Bounds from concavity in the mass-imbalanced Hubbard model on the square bilayer at n = 1/2

Spin-½ electrons move on an infinite two-dimensional lattice with sites A and B in each cell. Each cell's bonds, with the far end's cell offset in brackets, are of two types:
  α: A–A(1,0), B–B(1,0), A–A(0,1), B–B(0,1), with t↑ = 1, t↓ = 0.4
  β (between the layers): A–B, with t↑ = 0.5, t↓ = 0.2
Each site has five bonds.

  H = Σ_bonds [−t↑ T↑_ij − t↓ T↓_ij] + Σ_sites U d_i,

with T↑_ij = c†_i↑ c_j↑ + h.c., T↓_ij = c†_i↓ c_j↓ + h.c., n_i = n_i↑ + n_i↓ and d_i = n_i↑ n_i↓. Here U = 16. There are n = 1/2 electrons per site, or 1 per cell, with any magnetization, and e is the ground-state energy per site. What do energy bounds at other values of U prove about w = ⟨∂H/∂U⟩ per site, in any ground state at U = 16?

Bounds on e and w are rounded outwards (lower ones down, upper ones up), and a tiny safety margin can shift even round values. Gaps come from the printed numbers.

Here w = ⟨d_i⟩, averaged over equivalent terms. The ground state at U = 16 is a trial state at any other U, so e(U) ≤ e(16) + (U − 16)w. A lower bound at a larger U therefore limits w from below, and one at a smaller U from above.

Lower bounds come from Anderson's argument. In a symmetry-averaged state equivalent terms have equal means, so one cell of H − μ Σ n_i has the same mean as any cluster operator h with the same total coefficient for each type of term. That mean is at least the lowest level of h over all particle numbers. All sites are equivalent. The coefficients are optimized on the sites A00 B00 A01 A10, and then on A00 B00 A01 B01 A10 B10 A11 B11, in 4 s a point. Sites are named by position, so B10 is site B of cell (1,0). Upper bounds are from mean-field states or strips in matrix-product states of bond dimension up to 64. The gap between the two is given relative to the energy that the upper bound gains over uncorrelated sites, filled at random so as to minimize just the on-site terms. These have energy 0.

At U = 16, with sites numbered from 1 as listed, the coefficients on four sites, at μ = −0.01, round to
  h = −1.6(T↓_13 + T↓_14)/2 − 0.2 T↓_12 − 4(T↑_13 + T↑_14)/2 − 0.5 T↑_12 + 15.83 d_1 + 5.37 d_2 + 10.8(d_3 + d_4)/2 + 0.02 n_1.
With 0, 1, 2, … electrons the lowest levels are about 0.00, −2.862, −2.862, −2.862, −1.49, 3.69, 9.05, 15.45, 32.04. The proved minimum gives e ≥ [−2.8625 − 0.01]/2 ≥ −1.437.

At U = 32, the coefficients on four sites, at μ = 0, round to
  h = −1.6(T↓_13 + T↓_14)/2 − 0.2 T↓_12 − 4(T↑_13 + T↑_14)/2 − 0.5 T↑_12 + 16 d_1 + 16 d_2 + 32(d_3 + d_4)/2.
The levels are about 0.00, −2.872, −2.872, −2.872, −0.74, 13.13, 29.13, 45.13, 64.00. The proved minimum gives e ≥ −2.8723/2 ≥ −1.437.

The table's other lower bounds, including all those on 8 sites, come from separate certificates that are not shown. Unless stated otherwise, what follows uses the better lower bound in each row.
U | lower bound, 4 sites | lower bound, 8 sites | upper bound | gap
0 | −1.694 | −1.401 | – | –
4 | −1.538 | −1.235 | – | –
8 | −1.463 | −1.159 | −0.841 | 38%
12 | −1.443 | −1.126 | – | –
16 | −1.437 | −1.126 | −0.841 | 34%
24 | −1.437 | −1.126 | – | –
32 | −1.437 | −1.126 | −0.841 | 34%
48 | −1.437 | −1.126 | – | –
64 | −1.437 | −1.126 | – | –

The chords from U = 16 are:
  to 0: w ≤ (−0.841 + 1.401)/16 ≤ 0.035
  to 4: w ≤ (−0.841 + 1.235)/12 ≤ 0.033
  to 8: w ≤ (−0.841 + 1.159)/8 ≤ 0.040
  to 12: w ≤ (−0.841 + 1.126)/4 ≤ 0.072
  to 24: w ≥ (−1.126 + 0.841)/8 ≥ −0.036
  to 32: w ≥ (−1.126 + 0.841)/16 ≥ −0.018
  to 48: w ≥ (−1.126 + 0.841)/32 ≥ −0.009
  to 64: w ≥ (−1.126 + 0.841)/48 ≥ −0.006
So −0.006 ≤ w ≤ 0.033, from U = 64 and 4. The trial state has 0.000 (uncertified). With four sites the range is −0.013 to 0.054. The short chord to 24 is not the best, and over so small a step the gap 0.285 amounts to 0.036 in w. The lower limit adds nothing to the obvious w ≥ 0.

At U = 8 the best chords go to 64 and 0: w ≥ (−1.126 + 0.841)/56 ≥ −0.006 and w ≤ (−0.841 + 1.401)/8 ≤ 0.070, against 0.000 in the trial state.
At U = 32 the best chords go to 64 and 8: w ≥ (−1.126 + 0.841)/32 ≥ −0.009 and w ≤ (−0.841 + 1.159)/24 ≤ 0.014, against 0.000 in the trial state.
These two ranges overlap, so they do not prove that w changes at all. Concavity also fills in the table: e(20) is at least the average of −1.126 and −1.126, so at least −1.126, and at most −0.841 + 4 × (0.033) ≤ −0.709.